Ising model on the layered tetragonal lattice, with J₁, J₂, J₃, J₄, J₅ and J₆

The infinite layered tetragonal lattice consists of the integer points (x, y, z), with metric R² = 2x² + 2y² + 3z². Each site has a spin σ = ±1, and H = Σ J σᵢσⱼ, counting each pair once, with couplings labelled by symmetry class.

class | R² | example | pairs per site
1 | 2 | (0,0,0) to (1,0,0) | 2
2 | 3 | (0,0,0) to (0,0,1) | 1
3 | 4 | (0,0,0) to (1,1,0) | 2
4 | 5 | (0,0,0) to (1,0,1) | 4
5 | 7 | (0,0,0) to (1,1,1) | 4
6 | 8 | (0,0,0) to (2,0,0) | 2

Bound the ground-state energy per site, E₀, for (J₁, J₂, J₃, J₄, J₅, J₆) = (4, 1, 1, 2, −2, 1), (5, 4, 3, 1, −1, 4), (4, 1, 3, 1, 2, 1), (3, −1, 1, −1, −1, 1) and (3, 1, −1, −1, 1, 1).

With spatial averages C = ⟨σᵢσⱼ⟩, the energy per site is E = 2J₁C₁ + J₂C₂ + 2J₃C₃ + 4J₄C₄ + 4J₅C₅ + 2J₆C₆. An inequality that holds in every state of a small cluster can be averaged over all the cluster's symmetry images. That makes it a linear constraint on these moments in any configuration, periodic or not. Below, a, b, c, … are the values on a cluster's sites, in order, and brackets give the classes of their pairs. Each step adds a constraint that the last optimum violates, and minimizes E again. The steps were picked from a wider search, with the final certificate known.

For (4, 1, 1, 2, −2, 1), E = 8C₁ + C₂ + 2C₃ + 8C₄ − 8C₅ + 2C₆. Term by term, E ≥ −29 at the moments (C₁, C₂, C₃, C₄, C₅, C₆) = (−1, −1, −1, −1, 1, −1).
On the triangle a (1,0,0), b (0,1,0), c (0,0,1) [ab in class 3; ac, bc in 4], ⟨(a+b+c)²⟩ = 3 + 2C₃ + 4C₄ ≥ 1, as the sum is odd, so L₁ = 1 + C₃ + 2C₄ ≥ 0. It was −2 at the last optimum; now linear programming gives E ≥ −25 at (−1, −1, 1, −1, 1, −1).
On the right triangle a (0,0,0), b (2,0,0), c (1,1,0) [ac, bc in 3; ab in 6], (a+b−c)² ≥ 1 gives L₂ = 1 − 2C₃ + C₆ ≥ 0. It was −2; now E ≥ −23 at (−1, −1, 0, −1/2, 1, −1).
On (0,0,0), (0,1,0), (1,0,1) [ab in 1; ac in 4; bc in 5], (a+b−c)² ≥ 1 gives L₃ = 1 + C₁ − C₄ − C₅ ≥ 0. It was −1/2; now E ≥ −21 at (−1, −1, 1, −1, 1, 1).
On (0,0,0), (1,1,0), (0,0,1) [ac in 2; ab in 3; bc in 5], (a−b+c)² ≥ 1 gives L₄ = 1 + C₂ − C₃ − C₅ ≥ 0. It was −2; now E ≥ −19 at (−1, 1, 1, −1, 1, 1).
The certificate is E + 19 = 7L₁ + 2L₂ + 6L₃ + L₄ + 2(1 + C₁) + (1 − C₅), in which no term is negative. From above, a search of periodic cells suggests σ = −1 only where x + y ≡ 0 mod 2 (2-site cell). Per cell 4 of 4, 0 of 2, 0 of 4, 8 of 8, 0 of 8 and 0 of 4 pairs are antiparallel, which matches the optimum, so E₀ = −19.
Relative to the ordering energy (a uniformly random configuration’s energy minus this one’s), 19, the gap went 53%, 32%, 21%, 11%, 0, and dropping one constraint reopens it to 53% (L₁), 21% (L₂), 16% (L₃) or 11% (L₄). For general couplings the multipliers are J₂ + 2J₃ + 4J₆ on L₁, 2J₆ on L₂, 2J₂ + 4J₃ − 4J₄ + 8J₆ on L₃, J₂ on L₄, 2J₁ − 2J₂ − 4J₃ + 4J₄ − 8J₆ on (1 + C₁) and 4J₄ − 3J₂ − 4J₃ − 4J₅ − 8J₆ on (1 − C₅). Varying J₂ alone, the proof holds for 0 ≤ J₂ ≤ 4/3.

For (5, 4, 3, 1, −1, 4), E = 10C₁ + 4C₂ + 6C₃ + 4C₄ − 4C₅ + 8C₆. With L₁ to L₄, E ≥ −28 at (−1, −1, −1, 0, 0, −1).
On (0,0,0), (1,0,0), (2,0,0) [ab, bc in 1; ac in 6], (a+b+c)² ≥ 1 gives L₅ = 1 + 2C₁ + C₆ ≥ 0. It was −2; now E ≥ −22 at (0, −1, −1, 0, 1, −1).
On the sites of L₂, (a+b+c)² ≥ 1 gives L₆ = 1 + 2C₃ + C₆ ≥ 0. It was −2; now E ≥ −76/5 at (−3/5, −1, −3/5, −1/5, 3/5, 1/5).
On (0,0,0), (1,0,0), (0,0,1) [ab in 1; ac in 2; bc in 4], (a+b+c)² ≥ 1 gives L₇ = 1 + C₁ + C₂ + C₄ ≥ 0. It was −4/5; now E ≥ −44/3 at (−1/3, −1/3, −1/3, −1/3, 1, −1/3).
On (0,0,0), (2,0,0), (1,1,1) [ac, bc in 5; ab in 6], (a+b−c)² ≥ 1 gives L₈ = 1 − 2C₅ + C₆ ≥ 0. It was −4/3; now E ≥ −12 at (−3/5, −1/5, −3/5, −1/5, 3/5, 1/5).
The certificate is E + 12 = 3L₅ + 3L₆ + 4L₇ + 2L₈. Take σ = −1 only where x − y + 2z ≡ 0, 1 mod 4 (4-site cell). Per cell 4 of 8, 4 of 4, 4 of 8, 8 of 16, 8 of 16 and 8 of 8 pairs are antiparallel, and the moments are (0, −1, 0, 0, 0, −1), so E₀ = −12.
Relative to the ordering energy, 12, the gap went 133%, 83%, 27%, 22%, 0, and dropping one constraint reopens it to 50% (L₅), 50% (L₆), 27% (L₇) or 22% (L₈). The simpler choice of σ = −1 only where y + z ≡ 0 mod 2 (2-site cell) has moments (0, −1, −1, 0, 1, 1), so the certificate's nonzero term is L₅ = 2, and it lies 3·2 = 6 above the lower bound.

For (4, 1, 3, 1, 2, 1), E = 8C₁ + C₂ + 6C₃ + 4C₄ + 8C₅ + 2C₆. With L₁ to L₈, E ≥ −20 at (−1, 0, −1, 0, −1, 1).
On the sites of L₃, (a+b+c)² ≥ 1 gives L₉ = 1 + C₁ + C₄ + C₅ ≥ 0. It was −1; now E ≥ −17 at (−1, −1, −1, 1, −1, 1).
On (0,0,0), (1,0,0), (0,1,0) [ab, ac in 1; bc in 3], (a+b+c)² ≥ 1 gives L₁₀ = 1 + 2C₁ + C₃ ≥ 0. It was −2; now E ≥ −13 at (−1/3, −1, −1/3, 1/3, −1, −1/3).
On the sites of L₈, (a+b+c)² ≥ 1 gives L₁₁ = 1 + 2C₅ + C₆ ≥ 0. It was −4/3, but (0, −1, −1, 0, −1, 1) still reaches −13.
On the sites of L₄, (a+b+c)² ≥ 1 gives L₁₂ = 1 + C₂ + C₃ + C₅ ≥ 0. It was −2; now E ≥ −11 at (0, 1, −1, 0, −1, 1).
The certificate is E + 11 = (3/2)L₁ + L₉ + (7/2)L₁₀ + 2L₁₁ + L₁₂ + 2(1 + C₅). Take σ = −1 only where y ≡ 0 mod 2 (2-site cell). Per cell 2 of 4, 0 of 2, 4 of 4, 4 of 8, 8 of 8 and 0 of 4 pairs are antiparallel, which matches the optimum, so E₀ = −11.
Relative to the ordering energy, 11, the gap went 82%, 55%, 18%, 18%, 0, and dropping one constraint reopens it to 9.1% (L₉), 36% (L₁₀), 6.1% (L₁₁) or 18% (L₁₂). Dropping just L₁ costs nothing. As C₂ = 1 − (1/2)L₁ + L₉ − (1/2)L₁₀ + L₁₂ − 2(1 + C₅), and C₂ ≤ 1 always, any configuration within ε of E₀ has 1 − ε ≤ C₂ ≤ 1.

For (3, −1, 1, −1, −1, 1), E = 6C₁ − C₂ + 2C₃ − 4C₄ − 4C₅ + 2C₆. With L₁ to L₁₂, E ≥ −7 at (−1/3, 1, −1/3, 1, −1/3, −1/3).
On (0,0,0), (2,0,0), (1,0,1) [ac, bc in 4; ab in 6], (a+b−c)² ≥ 1 gives L₁₃ = 1 − 2C₄ + C₆ ≥ 0. It was −4/3, but (−1/3, 1, −1/3, 1/3, 1/3, −1/3) still reaches −7.
On the sites of L₇, (a+b−c)² ≥ 1 gives L₁₄ = 1 + C₁ − C₂ − C₄ ≥ 0. It was −2/3; now E ≥ −19/3 at (−1/3, 1/3, −1/3, 1/3, 1/3, −1/3).
On a (−1,0,0), b (0,0,0), c (1,0,0), d (0,−1,1), e (0,1,1) [ab, bc in 1; bd, be in 4; ad, ae, cd, ce in 5; ac, de in 6], ⟨(a+b+c−d−e)²⟩ = 5 + 4C₁ − 4C₄ − 8C₅ + 4C₆ ≥ 1, so L₁₅ = 1 + C₁ − C₄ − 2C₅ + C₆ ≥ 0. It was −2/3; now E ≥ −27/5 at (−1/5, 1/5, −3/5, 3/5, 1/5, 1/5).
On the sites of L₁, (a+b−c)² ≥ 1 gives L₁₆ = 1 + C₃ − 2C₄ ≥ 0. It was −4/5; now E ≥ −5 at (−1/2, 0, 0, 1/2, 0, 0).
On a (0,0,0), b (1,0,0), c (0,1,0), d (1,1,0), e (0,0,1) [ab, ac, bd, cd in 1; ae in 2; ad, bc in 3; be, ce in 4; de in 5], ⟨(a+b+c+d−e)²⟩ = 5 + 8C₁ − 2C₂ + 4C₃ − 4C₄ − 2C₅ ≥ 1, so L₁₇ = 2 + 4C₁ − C₂ + 2C₃ − 2C₄ − C₅ ≥ 0. It was −1; now E ≥ −4 at (−1/2, 0, 1/2, 1/2, 0, 0).
The certificate is E + 4 = (1/4)L₅ + (1/4)L₁₃ + (3/2)L₁₅ + L₁₇. Take σ = −1 only where 2x + y + 2z ≡ 0, 1 mod 4 (4-site cell). Per cell 6 of 8, 4 of 4, 4 of 8, 4 of 16, 8 of 16 and 4 of 8 pairs are antiparallel, and the moments are (−1/2, −1, 0, 1/2, 0, 0), so E₀ = −4.
Relative to the ordering energy, 4, the gap went 75%, 75%, 58%, 35%, 25%, 0, and dropping one constraint reopens it to 5.0% (L₅), 3.6% (L₁₃), 25% (L₁₅) or 25% (L₁₇). The simpler choice of σ = −1 only where x + y ≡ 0 mod 2 (2-site cell) has moments (−1, 1, 1, −1, 1, 1), so the certificate's nonzero term is L₁₃ = 4, and it lies (1/4)·4 = 1 above the lower bound.

For (3, 1, −1, −1, 1, 1), E = 6C₁ + C₂ − 2C₃ − 4C₄ + 4C₅ + 2C₆. With L₁ to L₁₇, E ≥ −15 at (−1, −1, 1, 1, −1, 1).
The certificate is E + 15 = L₂ + L₅ + 4(1 + C₁) + (1 + C₂) + 4(1 − C₄) + 4(1 + C₅). Take σ = −1 only where x + y + z ≡ 0 mod 2 (2-site cell). Per cell 4 of 4, 2 of 2, 0 of 4, 0 of 8, 8 of 8 and 0 of 4 pairs are antiparallel, which matches the optimum, so E₀ = −15.
For general couplings the multipliers are −J₃ on L₂, J₃ + 2J₆ on L₅, 2J₁ − 2J₃ − 4J₆ on (1 + C₁), J₂ on (1 + C₂), −4J₄ on (1 − C₄) and 4J₅ on (1 + C₅). Varying J₂ alone, the proof holds for J₂ ≥ 0.

The searches whose results were kept took 1 s.